How low can the lattice energy of rigid-ion K₃SF be, over all crystal structures?

Ions are modelled as classical hard spheres with central point charges: K⁺ of radius 1.4 Å, S²⁻ of radius 1.85 Å and F⁻ of radius 1.35 Å. Two ions that don't overlap have the energy Z_i Z_j/r, with r in Å, so the unit is e²/(4πε₀ Å), about 14.4 eV. The radii only define a model, which needn't reproduce a real compound. Bound E₀, the infimum of the Ewald energy per formula unit over all periodic arrangements with the composition K₃SF, at any density and with any cell.

Bounds are rounded outwards (lower ones down, upper ones up), and the separate crystals' energies up. Gaps come from the printed bounds, as does the final percentage saved, which is rounded up.

Onsager spreads each charge over its ion's surface. By Newton's theorem no pair energy changes, and the total with the self-energies Z²/(2R) is a nonnegative field energy. So E₀ ≥ −(3/1.4 + 4/1.85 + 1/1.35)/2 ≈ −(2.1429 + 2.1622 + 0.7407)/2 ≥ −2.523. Shells of like sign may overlap, since that only lowers their repulsion. So the cations' shells can grow by δ if the anions' shrink by δ. The best δ solves 3/(1.4 + δ)² = 4/(1.85 − δ)² + 1/(1.35 − δ)², and δ = −0.04 gives E₀ ≥ −(3/1.36 + 4/1.89 + 1/1.39)/2 ≈ −(2.2059 + 2.1164 + 0.7194)/2 ≥ −2.521.

The contact distances are K–K 2.8, K–S 3.25, K–F 2.75, S–S 3.7, S–F 3.2, F–F 2.7, and the radius ratios are 0.76 and 1.04. Each structure type (or its antitype) below has its free parameters tuned within a range and is shrunk until ions touch. Only the nearest shells are listed.
type | S around K | F around K | touching, to 0.5% | volume (Å³) | E, at most
BaNiO₃ (c/a = 0.7) | 2 at 3.39, 2 at 3.85 | 2 at 2.75, 2 at 4.71 | K–F, F–F | 138 | −2.0752
tilted perovskite (c/a = 2.3) | 1 at 3.25, 2 at 3.76 | 2 at 2.75, 2 at 5.51 | K–S, K–F | 154 | −2.0747
ilmenite (c/a = 2.74) | 2 at 3.25, 1 at 4.42 | 2 at 2.75–2.76, 1 at 5.30 | K–S, K–F | 160 | −2.0677
cubic perovskite | 4 at 3.89, 8 at 6.74 | 2 at 2.75, 8 at 6.15 | K–F | 166 | −1.9850
The first is P6₃/mmc with a = 7.684 and c/a = 0.703, S at (1/3, 2/3, 3/4), F at (0, 0, 0), K at (0.18, 0.36, 1/4). Separate crystals, K₂S (fluorite type, −1.55039) + KF (CsCl type, −0.64097), give −2.1913, which is lower.
The BaNiO₃ type lies 0.4458 above the better smearing bound. Overlapping shells account (from unrounded values) for 0.1% (F–F), and field energy for the rest.

More generally, replace each pair energy by a smooth h_ij(r) that is no larger beyond contact. If the matrix of Fourier transforms ĥ_ij(k) is positive semidefinite, the sum of h over all pairs and self-pairs is a sum of squares over k, so E₀ ≥ −[3h_KK(0) + h_SS(0) + h_FF(0)]/2. A semidefinite program takes h_ij as a Gaussian-smoothed pair energy plus a polynomial in r² times a Gaussian, and interval arithmetic verifies it. Its dual is the relaxed optimum, a set of neighbour shells (uncertified, and counted only above 0.02 neighbours) that no crystal need have. Gaps are relative to the best lattice energy found.
method | S touching K | F touching K | h_KK(0), h_SS(0), h_FF(0) | lower bound | gap | seconds (per Gaussian width)
ionic radii | – | – | 0.714, 2.162, 0.741 | −2.523 | 15% | –
shifted radii | – | – | 0.7353, 2.1164, 0.7194 | −2.521 | 15% | –
degree 3 | 3.84 | 3.07 | 0.6443, 2.0064, 0.6901 | −2.315 | 5.6% | 1.1
degree 7 | 3.63 | 2.4 | 0.6515, 1.9138, 0.6509 | −2.2596 | 3.1% | 2.1
degree 15 | 3.63 | 2.36 | 0.65002, 1.91076, 0.64864 | −2.2548 | 2.9% | 4.4
degree 23 | 3.64 | 2.36 | 0.6500, 1.9107, 0.6485 | −2.2546 | 2.9% | 5.9
So −2.2546 ≤ E₀ ≤ −2.1913.

nearest shells | relaxed optimum | BaNiO₃ type
K around K | 9.45 at 3.58, 16 at 5.48 | 2 at 3.53, 4 at 3.61
S around K | 3.64 at 3.25, 9.85 at 6.03 | 2 at 3.39, 2 at 3.85
F around K | 2.36 at 2.75, 6.67 at 5.45 | 2 at 2.75, 2 at 4.71
S around S | 6.6 at 4.83, 6.93 at 6.59 | 6 at 5.19, 2 at 5.40
F around S | 7.2 at 4.19, 2.96 at 5.99 | 6 at 4.64, 6 at 6.01
F around F | 1.14 at 3.56, 4.89 at 5.40 | 2 at 2.70, 2 at 5.40
Without the hard cores between like charges, the gap grows by less than a hundredth of itself.

So forming K₃SF from the separate crystals above can save at most 2.9% of their lattice energy.